A quantum dot of ten unit cubes in two layers

Layer 1:
· · A ·
B C D E
F G · ·
H · · ·

Layer 2:
· · · ·
· · · ·
I · · ·
J · · ·

Layers are stacked along z, with x to the right and y up the page. Bound the lowest eigenvalue λ of the continuum −∇² in the union of A to J, with ψ = 0 on its surface. How much does λ rise when one cube is removed?

Bounds, including those on each rise, are rounded outwards (lower ones down, upper ones up). Gaps and rises come from the printed bounds.

Enlarging the dot lowers λ, so the enclosing 4×4×2 box gives λ ≥ π²(1/16 + 1/16 + 1/4) ≥ 3.701. The ball of the same volume 10, with a radius just under 1.3366, lies lower too (Faber–Krahn), so λ ≥ π²/1.3366² ≥ 5.524. Along a wall-to-wall chord of length ℓ, the kinetic energy is at least π²/ℓ² per unit probability. Summed over the axis-parallel chords through a point, 1/ℓ² is 1/9 + 1/4 + 1/4 = 11/18 in F; 1/16 + 1/9 + 1 = 169/144 in B; 1/16 + 1/4 + 1 = 21/16 in C and D; 1/9 + 1/4 + 1 = 49/36 in H; 1/4 + 1/4 + 1 = 3/2 in G, I and J; 1/16 + 1 + 1 = 33/16 in E; and no less in A. So λ ≥ 11π²/18 ≥ 6.031.

A plane section, which costs at least its own lowest level (certified separately), can replace two of the chords. Each cube then pays for its section and for the chord normal to it.

normal | sections and their lower bounds | a cheapest cube | λ ≥
x | BFHIJ 4.69; AD, CG 12.33; E 19.73 | B: 4.69 + π²/16 | 5.30
y | FGI 9.58; BCDE 10.48; HJ 12.33; A 19.73 | F: 9.58 + π²/9 | 10.67
z | ABCDEFGH 4.46; IJ 12.33 | F: 4.46 + π²/4 | 6.92

The inscribed 2×2×1 box BCFG gives λ ≤ 3π²/2 ≤ 14.81. A better trial state mixes the normalized ground states of two boxes, each extended by zero: u₁ on BCFG (2×2×1, level 14.81) and u₂ on FHIJ (1×2×2, level 14.81). Where they overlap, (∫uᵢuⱼ, ∫∇uᵢ·∇uⱼ) is (0.114, 0.283) for u₁u₂. These are rounded to the safe side, and ψ = u₁ + u₂ has ∫ψ² ≥ 2.228 and ∫|∇ψ|² ≤ 30.186, so λ ≤ 13.55.

Hersch's method gives each shared face its own number p, and adds p∫ψ² over that face to the energy on one side and −p∫ψ² on the other, which changes nothing in total. Each cube then separates into intervals with these Robin coefficients at their ends (∞ at walls), and λ is at least the lowest cube's level. The table gives each interval's two coefficients and its ground state, with rounded constants and coordinates measured within the cube, and adds up the exact levels, each rounded down.

cube | x ends: ground state | y | z | level ≥
A | (∞, ∞): sin(πx) | (−2.8, ∞): sinh(2.78(1−y)) | (∞, ∞): sin(πz) | 9.86 − 7.72 + 9.86 = 12.00
B | (∞, 0.4): sin(1.79x) | (−1.4, ∞): sinh(1.14(1−y)) | (∞, ∞): sin(πz) | 3.20 − 1.31 + 9.86 = 11.75
C | (−0.4, 2): sin(0.718(1−x) + 0.34) | (−0.5, ∞): sin(1.17(1−y)) | (∞, ∞): sin(πz) | 0.51 + 1.35 + 9.86 = 11.72
D | (−2, 2.8): sinh(1.99(1−x) + 0.89) | (∞, 2.8): sin(2.43y) | (∞, ∞): sin(πz) | −3.95 + 5.89 + 9.86 = 11.80
E | (−2.8, ∞): sinh(2.78(1−x)) | (∞, ∞): sin(πy) | (∞, ∞): sin(πz) | −7.72 + 9.86 + 9.86 = 12.00
F | (∞, 1.4): sin(2.15x) | (1.4, 1.4): cos(1.50y − 0.75) | (∞, 1.6): sin(2.20z) | 4.61 + 2.25 + 4.83 = 11.69
G | (−1.4, ∞): sinh(1.14(1−x)) | (∞, 0.5): sin(1.84y) | (∞, ∞): sin(πz) | −1.31 + 3.37 + 9.86 = 11.92
H | (∞, ∞): sin(πx) | (∞, −1.4): sinh(1.14y) | (∞, 0.4): sin(1.79z) | 9.86 − 1.31 + 3.20 = 11.75
I | (∞, ∞): sin(πx) | (0.9, ∞): sin(1.99(1−y)) | (−1.6, ∞): sinh(1.43(1−z)) | 9.86 + 3.97 − 2.04 = 11.79
J | (∞, ∞): sin(πx) | (∞, −0.9): sin(0.542y) | (−0.4, ∞): sin(1.26(1−z)) | 9.86 + 0.29 + 1.59 = 11.74

Hence λ ≥ 11.69, set by F, which beats the planes' 10.67. Subdividing tightens this. Each row below uses the optimal p on its grid for the lower bound, and Rayleigh–Ritz with piecewise triquadratic functions for the upper one. Graded parts grow as 1:3:5 from both ends.

parts per side | numbers p | functions | lower | upper | gap/upper | time
1 | 11 | 23 | 11.77 | 13.11 | 10% | 9 ms
2 equal | 164 | 375 | 12.15 | 12.92 | 6.0% | 30 ms
4 equal | 1616 | 3983 | 12.47 | 12.82 | 2.7% | 0.4 s
4 graded | 1616 | 3983 | 12.55 | 12.80 | 2.0% | 0.4 s
6 graded | 5796 | 14663 | 12.65 | 12.79 | 1.1% | 2.7 s

Removing a cube can only raise λ. The same method encloses the new level, here for seven of the cubes, favouring the well-occupied ones, beside the (uncertified) probability that each held before. Rises are measured from [12.65, 12.79].

removed | probability | lower | upper | rise
B | 9.6% | 13.82 | 14.03 | 8.0% to 11%
C, which cuts off ADE | 7.8% | 13.38 | 13.62 | 4.6% to 7.7%
D, which cuts off A and E | 0.2% | 12.59 | 12.85 | at most 1.6%
E | <0.1% | 12.55 | 12.80 | at most 1.2%
F, which cuts off HIJ | 44% | 16.96 | 17.25 | 32% to 37%
G | 12% | 14.50 | 14.56 | 13% to 16%
I | 11% | 14.26 | 14.35 | 11% to 14%